Two unequal rooms joined by two doors

The hard box 0 < x < 20, 0 < y < 10 has a thin hard wall at x = 12, open for 0 < y < 4 and 5 < y < 7. Bound the lowest levels of the continuum −∇².

Bounds, including those on the lowest level's shift, are rounded outwards (lower ones down, upper ones up). Gaps, percentages and the shift come from the printed numbers.

Without the wall, the first levels are π²/80 = 0.1234 and π²/50 = 0.1974. With the doors shut, the first is 61π²/3600 = 0.16723496. At energy E, the mode sin qy with q = mπ/10 has κ = √(q² − E), and with unit value at the wall and zero at both ends, its slope drops there by D = κ(coth 12κ + coth 8κ).

Weinstein's method lowers the levels by relaxing ψ = 0 on the wall to the single condition ∫gψ dy = 0. Take g = 12 on (4, 4.25), 6 on (4.25, 4.75), 11 on (4.75, 5), 11 on (7, 7.25) and 2 on (7.25, 10), so that G = ∫g sin qy dy = [12 cos(4q) − 6 cos(17q/4) + 5 cos(19q/4) − 11 cos(5q) + 11 cos(7q) − 9 cos(29q/4) − 2 cos(10q)]/q. At E = 0.161:

m | κ | D | G | G²/D ≤
1 | 0.2496076i | −1.8072 | 12.9846 | −93.29
2 | 0.48351 | 0.9675 | −3.648 | 13.76
3 | 0.8528 | 1.706 | −2.325 | 3.17
4 | 1.191 | 2.382 | −6.687 | 18.78
5 | 1.5187 | 3.037 | 4.409 | 6.41
6 | 1.842 | 3.684 | 7.430 | 14.99
7 | 2.1622 | 4.3244 | −2.7509 | 1.75
8 | 2.481 | 4.962 | −8.2327 | 13.66
9 | 2.799 | 5.598 | 3.894 | 2.71
10 | 3.116 | 6.232 | 2.733 | 1.20

The later terms add at most 12.28, for a total of at most −4.58. A negative total means that the constraint removes the one level below E, so λ₁ ≥ 0.161. From above, let ψ solve −∇²ψ = Eψ in each room. Across the doors it is piecewise linear, with 0 at the ends and 6 at 2, 5 at 3.5, 5 at 5.5, 5 at 6 and 4 at 6.5. Its transform is F = [11/3 sin(2q) + 28/3 sin(7q/2) − 10 sin(4q) − 10 sin(5q) + 10 sin(11q/2) + 2 sin(6q) + 6 sin(13q/2) − 8 sin(7q)]/q². At E = 0.163:

m | κ | D | F | F²D ≤
1 | 0.25358i | −2.688 | 16.3493 | −718.5
2 | 0.48144 | 0.9633 | 9.242 | 82.3
3 | 0.8516 | 1.703 | 4.963 | 42.0
4 | 1.190 | 2.380 | 7.329 | 127.9
5 | 1.518 | 3.036 | −2.339 | 16.7
6 | 1.841 | 3.682 | −7.129 | 187.2
7 | 2.1617 | 4.323 | 2.056 | 18.3
8 | 2.4806 | 4.961 | 3.585 | 63.8
9 | 2.7985 | 5.597 | −2.053 | 23.6
10 | 3.1155 | 6.231 | −1.351 | 11.4

The later terms add at most 65.7, for a total of at most −79.6. This has the sign of ∫|∇ψ|² − Eψ², so λ₁ ≤ 0.163. With several functions of each kind the sums become matrices, whose negative eigenvalues count the levels. The first row below starts afresh, with a constant g on each piece of wall and a single hat function in each door, and later rows subdivide these, most finely near the wall's tips.

functions g, ψ | λ₁ | λ₂ | λ₃ | λ₄ | λ₁'s gap/shift | time
2, 2 | 0.1602 to 0.1639 | 0.2324 to 0.2418 | 0.3503 to 0.3595 | 0.4494 to 0.4560 | 68% | 0.2 s
8, 8 | 0.16150 to 0.16216 | 0.2354 to 0.2372 | 0.3528 to 0.3546 | 0.4527 to 0.4539 | 12% | 0.2 s
16, 16 | 0.16172 to 0.16188 | 0.2360 to 0.2365 | 0.3533 to 0.3538 | 0.4530 to 0.4533 | 2.9% | 0.3 s
34, 33 | 0.161788 to 0.161804 | 0.2362 to 0.2363 | 0.3535 to 0.3536 | 0.4531 to 0.4532 | 0.29% | 0.5 s

The shift of λ₁ from the shut room is 0.005430 to 0.005447, and the table divides by the first. That is 12% of what removing the wall would give, with 60% of it open.